Temple's bound with a proved gap for a 10-site piece of the triangular lattice in the Hubbard model

The sites, with one orbital each, lie on a triangular grid:

 1   2   3
       4   5   6
             7   8   9
                  10

The 14 nearest-neighbour bonds are 1–2–…–10, 2–4, 3–5, 5–7, 6–8 and 8–10. The Hamiltonian is H = −t Σ hᵢⱼ + U Σ nᵢ↑nᵢ↓, where hᵢⱼ = Σσ (c†ᵢσ cⱼσ + h.c.) hops along a bond. Here t = 1 and U = 2, so energies are in units of t.

With seven electrons and total spin 1/2, this finite lattice model has 13,860 multiplets, with energies E₀ ≤ E₁ ≤ …. We bound E₀ from both sides, using only products of the Hamiltonian with vectors.

Bounds are rounded outwards: lower ones (including Temple's ρ) down, and upper ones (the mean energies) up. Differences and percentages come from the printed numbers.

Temple's inequality says that a state with mean energy m and variance σ² gives E₀ ≥ m − σ²/(ρ − m), provided that m < ρ ≤ E₁. It follows from ⟨(H − E₀)(H − ρ)⟩ ≥ 0. A Ritz value for E₁ is an upper bound, so it can't serve as ρ. But the repulsion is positive, so no level Eⱼ falls as U grows, and at U = 0 all are known. The one-electron levels are −3.113, −2.393, −1.390, −0.490, 0.728, 1 (three times), 1.520 and 2.138. Listing their occupations from the lowest up, the free doublets begin:

level | occupations | energy
E₀ | 2221 | −14.282
E₁ | 2212 | −13.382
E₂ | 22201 | −13.064
E₃–E₅ | 222001, 2220001, 22200001 | −12.792
E₆ | 2122 | −12.379
E₇ | 222000001 | −12.272
E₈–E₉ | 22111 | −12.164
E₁₀–E₁₅ | 221101, 2211001, 22110001 | −11.892
E₁₆ | 1222 | −11.659
E₁₇ | 2220000001 | −11.654
E₁₈–E₁₉ | 221100001 | −11.372
E₂₀ | 22021 | −11.264

The free E₁ gives ρ = −13.382, but at U = 2 the best trial state has m = −12.3804868, which is above it. So start from E₂₀ ≥ −11.264 and raise U in steps, with the start and the steps planned from the numerical low spectrum up to the final U. Eⱼ ≥ x means that at most j levels lie below x, so finding i of them in a window under x leaves at most j − i below the window, there and at all larger U. Residuals verify each value to 10⁻⁴ (1.1 s in all, without the planning).

U | known | eigenvalues found below that | conclusion
0.05 | E₂₀ ≥ −11.264 | −11.3072, −11.3108 | E₁₈ ≥ −11.311
0.25 | E₁₈ ≥ −11.311 | −11.3434, −11.3488 | E₁₆ ≥ −11.349
0.4 | E₁₆ ≥ −11.349 | −11.3622, −11.4086, −11.4090, −11.4508, −11.4580, −11.4847, −11.6351, −11.7024, −11.7941, −11.8941 | E₆ ≥ −11.895
0.7 | E₆ ≥ −11.895 | −11.9514, −11.9695, −11.99195 | E₃ ≥ −11.993
0.9 | E₃ ≥ −11.993 | −12.0443 | E₂ ≥ −12.045
1.2 | E₂ ≥ −12.045 | −12.0524 | E₁ ≥ −12.053

So ρ = −12.053 is valid at U = 2, whereas such a chain from E₁₆ or E₁₈ is estimated to end near −12.20 or −12.10. The trial states are Lanczos vectors grown from the free ground doublet, which has Σ⟨nᵢ↑nᵢ↓⟩ = 0.0600 + 0.1574 + 2×0.0975 + 0.1276 + 2×0.1118 + 0.1335 + 2×0.1306 = 1.1583, and so m ≈ −14.282 + 2×1.1583. The tridiagonal matrix begins with −11.96, −5.06, −1.94, −1.40, −0.05 on its diagonal and 1.61, 2.69, 4.92, 5.86 beside it. Lehmann's bound is Temple's for the vector of the same Krylov space that makes it highest. Widths are shares of the 0.415 that m gains in all.

Lanczos steps | m ≥ E₀ | σ² | ρ − m | Temple | width | Lehmann | width
0 | −11.965 | 2.59 | −0.088 | no bound | – | no bound | –
1 | −12.321 | 0.339 | 0.268 | −13.59 | 306% | −13.47 | 277%
2 | −12.357 | 0.0903 | 0.304 | −12.66 | 73% | −12.59 | 56%
3 | −12.367 | 0.0433 | 0.314 | −12.51 | 34% | −12.452 | 20%
4 | −12.373 | 0.0306 | 0.320 | −12.469 | 23% | −12.416 | 10%
6 | −12.379 | 0.00777 | 0.326 | −12.403 | 5.8% | −12.391 | 2.9%
8 | −12.3802 | 0.00122 | 0.3272 | −12.3840 | 0.92% | −12.3823 | 0.51%
10 | −12.38043 | 0.000278 | 0.32743 | −12.38128 | 0.20% | −12.38086 | 0.10%
12 | −12.380476 | 0.000060 | 0.327476 | −12.38066 | 0.044% | −12.380570 | 0.023%
15 | −12.3804868 | 0.0000068 | 0.3274868 | −12.380508 | 0.0051% | −12.380497 | 0.0025%

Taking E₀ ≈ −12.3804868, after two steps the upper bound is off by 0.023 and Temple's by 0.28. The inequality allows the admixed states to sit at ρ, 0.327 above E₀, while their typical excitation energy σ²/(m − E₀) is 0.0903/0.023 ≈ 3.9. The numerical E₁ ≈ −11.347 in place of ρ would narrow Temple's last bracket by a factor of 3.16. Temple's last bound is −12.380508, and Lehmann's best gives −12.380497 ≤ E₀ ≤ −12.3804868. This doublet is nondegenerate, with the next at least 0.3274868 higher.